Three charged spinless bosons on a sphere around a monopole

Three charged spinless bosons move on a continuous sphere of radius R = 8 bohr, pierced evenly by four flux quanta (all Landau levels, no Zeeman term). In units of R and ħ²/mR², and with kinetic momenta π, H = Σ½πᵢ² + ΣV over three pairs, with V = 8/r along the chord r. E is the lowest level with L = 6.

Bounds are rounded outwards (lower ones down, upper ones up). Gaps come from the printed numbers.

Shells l = 2, 3, 4, 5, … have energies 1, 4, 8, 13, … This symmetry first occurs in the configuration (2)³, and has 1, 1, 2, 2, 1, 4, 2, … multiplets at kinetic energies 3, 6, 9, 10, 12, 13, 15, … So r ≤ 2 gives E ≥ 3 + 3 × 4 = 15.

In Legendre polynomials 1/r = ΣPₖ and r = 4/3 − (4/5)P₁ − (4/21)P₂ − (4/45)P₃ − (4/77)P₄ − … By exchange symmetry and angular momentum J, that state and the first of some other symmetries have these numbers of pairs.
pair | J | ⟨1/r⟩ = ⟨P₀⟩ + ⟨P₁⟩ + … | ⟨r⟩ | L = 6 | L = 4 | L = 3 | L = 2
(2)², symmetric | 0 | 1 − 2/3 + 2/7 − 1/14 + 1/126 = 5/9 | 20/11 | 0 | 0 | 0 | 7/5
(2)², symmetric | 2 | 1 − 1/3 − 3/49 + 2/49 + 1/441 = 286/441 | 2600/1617 | 0 | 11/7 | 15/7 | 4/7
(2)², symmetric | 4 | 1 + 4/9 + 4/49 + 1/196 + 1/15876 ≈ 1.53124 | 0.961772 | 3 | 10/7 | 6/7 | 36/35
For L = 6, first order is 3 + 8 × (4.59372), so E ≤ 39.750. Bazley's V ≥ Π(ΠV⁻¹Π)⁻¹Π, with Π projecting on this configuration, puts 1/⟨r⟩ for ⟨1/r⟩, giving 3 + 8 × (3.11924) ≈ 27.954, but the untouched levels start at 6, so only that much is proved.

Projecting V + c on all products under a kinetic cut leaves the others above cut − 3c. For example 1/(V + 10.4) ≈ 0.0586 − 0.0167P₁ − 0.00952P₂ − 0.00613P₃ − … Against Rayleigh–Ritz there, relative to the Coulomb shift 20.6:
cut | multiplets | c | lower | upper | gap | time
9 | 2 | 0 | 9.000 | 28.378 | 94% | 6 ms
12 | 6 | 0 | 12.000 | 24.095 | 59% | 10 ms
16 | 13 | 0 | 16.000 | 23.608 | 37% | 20 ms
21 | 27 | 0 | 21.000 | 23.572 | 12% | 40 ms
28 | 59 | 1.4 | 23.5619 | 23.5684 | 0.032% | 80 ms
39 | 124 | 5.1 | 23.5625 | 23.5676 | 0.025% | 0.23 s
55 | 260 | 10.4 | 23.5631 | 23.5667 | 0.017% | 1.7 s
At the last cut c = 0 would give 23.5625. Altogether 23.5631 ≤ E ≤ 23.5667. In the trial state's main configurations, the projected (and trial) state has weight 0.457 (0.456) in (2)²(3), 0.191 (0.189) in (2)³, 0.172 (0.173) in (2)(3)², 0.138 (0.139) in (2)²(4) and 0.032 (0.033) in (2)(3)(4), and its pairs average P₁ ≈ −0.204 (−0.205), P₂ ≈ −0.138 (−0.138) and P₃ ≈ 0.029 (0.029).

The same method encloses those other symmetries' lowest levels.
symmetry | first in | first order | lowest level | against E
L = 4 | (2)³ | 3 + 8 × (1.01911 + 2.18749) ≈ 28.653 | [21.5173, 21.5220] | 2.0411 to 2.0494 below
L = 3 | (2)³ | 3 + 8 × (1.38970 + 1.31249) ≈ 24.618 | [19.9326, 19.9345] | 3.6286 to 3.6341 below
L = 2 | (2)³ | 3 + 8 × (0.77778 + 0.37059 + 1.57499) ≈ 24.787 | [19.8331, 19.8357] | 3.7274 to 3.7336 below